Bounds from concavity in the Hubbard model on the square bilayer at n = 1/2

Spin-½ electrons move on an infinite two-dimensional lattice with sites A and B in each cell. Each cell's bonds, with the far end's cell offset in brackets, are of two types:
  α: A–A(1,0), B–B(1,0), A–A(0,1), B–B(0,1), with t = 1
  β (between the layers): A–B, with t = 1.5
Each site has five bonds.

  H = −Σ_bonds t T_ij + Σ_sites U d_i,

with T_ij = Σ_σ (c†_iσ c_jσ + h.c.), n_i = n_i↑ + n_i↓ and d_i = n_i↑ n_i↓. Here U = 8. There are n = 1/2 electrons per site, or 1 per cell, and e is the ground-state energy per site. What do energy bounds at other values of U prove about w = ⟨∂H/∂U⟩ per site, in any ground state at U = 8?

Bounds on e and w are rounded outwards (lower ones down, upper ones up), and a tiny safety margin can shift even round values. Gaps come from the printed numbers.

Here w = ⟨d_i⟩, averaged over equivalent terms. The ground state at U = 8 is a trial state at any other U, so e(U) ≤ e(8) + (U − 8)w. A lower bound at a larger U therefore limits w from below, and one at a smaller U from above.

Lower bounds come from Anderson's argument. In a symmetry-averaged state equivalent terms have equal means, so one cell of H − μ Σ n_i has the same mean as any cluster operator h with the same total coefficient for each type of term. That mean is at least the lowest level of h over all particle numbers. All sites are equivalent. The coefficients are optimized on the sites A00 B00 A01 A10, and then on A00 B00 A01 B01 A10 B10 A11 B11, in 1 s a point. Sites are named by position, so B10 is site B of cell (1,0). Upper bounds are from mean-field states or strips in matrix-product states of bond dimension up to 64. The gap between the two is given relative to the energy that the upper bound gains over uncorrelated sites, filled at random so as to minimize just the on-site terms. These have energy 0.

At U = 8, with sites numbered from 1 as listed, the coefficients on four sites, at μ = −0.79, round to
  h = −4(T_13 + T_14)/2 − 1.5 T_12 + 9.38 d_1 + 1.69 d_2 + 4.93(d_3 + d_4)/2 + 2.11 n_1 − 0.4 n_2 − 0.13(n_3 + n_4)/2.
With 0, 1, 2, … electrons the lowest levels are about 0.00, −2.41, −4.022, −4.013, −3.33, −1.89, 0.26, 6.68, 19.16. The proved minimum gives e ≥ [−4.0221 − 0.79]/2 ≥ −2.407.

At U = 16, the coefficients on four sites, at μ = −0.34, round to
  h = −4(T_13 + T_14)/2 − 1.5 T_12 + 18.05 d_1 + 3.68 d_2 + 10.27(d_3 + d_4)/2 + 1.38 n_1 − 0.4 n_2 − 0.3(n_3 + n_4)/2.
The levels are about 0.00, −2.71, −4.137, −4.03, −2.63, 0.77, 5.35, 13.27, 33.36. The proved minimum gives e ≥ [−4.1375 − 0.34]/2 ≥ −2.239.

The table's other lower bounds, including all those on 8 sites, come from separate certificates that are not shown. Unless stated otherwise, what follows uses the better lower bound in each row.
U | lower bound, 4 sites | lower bound, 8 sites | upper bound | gap
0 | −2.751 | −2.001 | – | –
2 | −2.637 | −1.897 | – | –
4 | −2.545 | −1.824 | −1.342 | 36%
6 | −2.469 | −1.771 | – | –
8 | −2.407 | −1.730 | −1.195 | 45%
12 | −2.310 | −1.672 | – | –
16 | −2.239 | −1.634 | −1.124 | 45%
24 | −2.145 | −1.585 | – | –
32 | −2.086 | −1.557 | – | –

The chords from U = 8 are:
  to 0: w ≤ (−1.195 + 2.001)/8 ≤ 0.101
  to 2: w ≤ (−1.195 + 1.897)/6 ≤ 0.117
  to 4: w ≤ (−1.195 + 1.824)/4 ≤ 0.158
  to 6: w ≤ (−1.195 + 1.771)/2 ≤ 0.288
  to 12: w ≥ (−1.672 + 1.195)/4 ≥ −0.120
  to 16: w ≥ (−1.634 + 1.195)/8 ≥ −0.055
  to 24: w ≥ (−1.585 + 1.195)/16 ≥ −0.025
  to 32: w ≥ (−1.557 + 1.195)/24 ≥ −0.016
So −0.016 ≤ w ≤ 0.101, from U = 32 and 0. The trial state has 0.015 (uncertified). With four sites the range is −0.038 to 0.195. The short chord to 12 is not the best, and over so small a step the gap 0.535 amounts to 0.13 in w. The lower limit adds nothing to the obvious w ≥ 0.

At U = 4 the best chords go to 32 and 0: w ≥ (−1.557 + 1.342)/28 ≥ −0.008 and w ≤ (−1.342 + 2.001)/4 ≤ 0.165, against 0.062 in the trial state.
At U = 16 the best chords go to 32 and 0: w ≥ (−1.557 + 1.124)/16 ≥ −0.028 and w ≤ (−1.124 + 2.001)/16 ≤ 0.055, against 0.005 in the trial state.
These two ranges overlap, so they do not prove that w changes at all. Concavity also fills in the table: e(10) is at least the average of −1.730 and −1.672, so at least −1.701, and at most −1.195 + 2 × (0.101) ≤ −0.993.